Proving the ground-state spin of a tetrahedron as a hopping varies

The four sites have one orbital each, and the six bonds are 1–2–3–4, 1–3, 1–4 and 2–4. The Hamiltonian is H = −t Σ hᵢⱼ + U Σ nᵢ↑nᵢ↓, where hᵢⱼ = Σσ (c†ᵢσ cⱼσ + h.c.) hops along a bond. Here t = −1 and U = 4, so energies are in units of |t|.

Let H(λ) be this Hamiltonian with the hopping on 1–2, 1–3 and 1–4 multiplied by λ. E(S) is the finite model's lowest energy with four electrons and total spin S. Which spin is lowest at each point of 1 ≤ λ ≤ 2?

Lower bounds are rounded down (after a tiny safety margin that can shift even round values), intervals where the spin is proved are rounded inwards, and those that contain a crossing outwards. Percentages come from the printed intervals.

Values on a grid prove nothing in between, but each E is a minimum of functions linear in λ, and so is concave. It therefore lies above the chord through any two lower bounds, between their points, and below the straight line ⟨H(λ)⟩ of any one trial state, whose slope is that state's hopping energy on the scaled bonds per unit λ. The lower bounds below come from verified Cholesky factorizations (the numbers of multiplets are 20 for S = 0 and 15 for S = 1; 0.04 s in all), and the lines from the lowest state at each point, rounded upwards.

λ | E(0) ≥ | line above E(0) | E(1) ≥ | line above E(1) | other spins ≥
1 | −2.1028 | −0.4767 − 1.626λ | −1.8065 | −0.6465 − 1.1598λ | −0.0001
1.28 | −2.6148 | −0.0256 − 2.0227λ | −2.6127 | 1.188 − 2.9692λ | −0.0001
1.4 | −2.8668 | 0.1787 − 2.1752λ | −2.9728 | 1.2681 − 3.029λ | −0.0001
2 | −4.3580 | 1.1228 − 2.7403λ | −4.8530 | 1.5751 − 3.214λ | −0.0001

The lines above E(1) from λ = 1.4 and 2 meet at λ ≈ 1.65946, at a height of −3.7584. The nearest rival chord, under E(0), is at −3.5116 there and clears both ends too, so S = 1 on that whole interval. Between λ = 1 and 1.28, the chord under E(1) minus the line −0.4767 − 1.626λ above E(0) goes from 0.2962 to −0.05472, which gives S = 0 from 1 up to 1.236. Between λ = 1.4 and 1.28, the chord under E(0) minus the line 1.2681 − 3.029λ above E(1) goes from 0.1057 to −0.00578, which gives S = 1 from 1.4 down to 1.287. The points were chosen one at a time, each near the middle of a long stretch that was still open. Using every interval's chords and the lines from its two ends, they decide this much:

point added | proved | share of the range left open
1 and 2 | S = 0 on (1, 1.2); S = 1 on (1.49, 2) | 29%
1.4 | S = 0 on (1, 1.256); S = 1 on (1.306, 2) | 5.0%
1.28 | S = 0 on (1, 1.28199); S = 1 on (1.28256, 2) | 0.057%

The singlet and the triplet cross somewhere in 1.28199 ≤ λ ≤ 1.28256. At λ = 1.28 their lines' slopes are −2.0227 and −2.9692, so raising λ favours the triplet.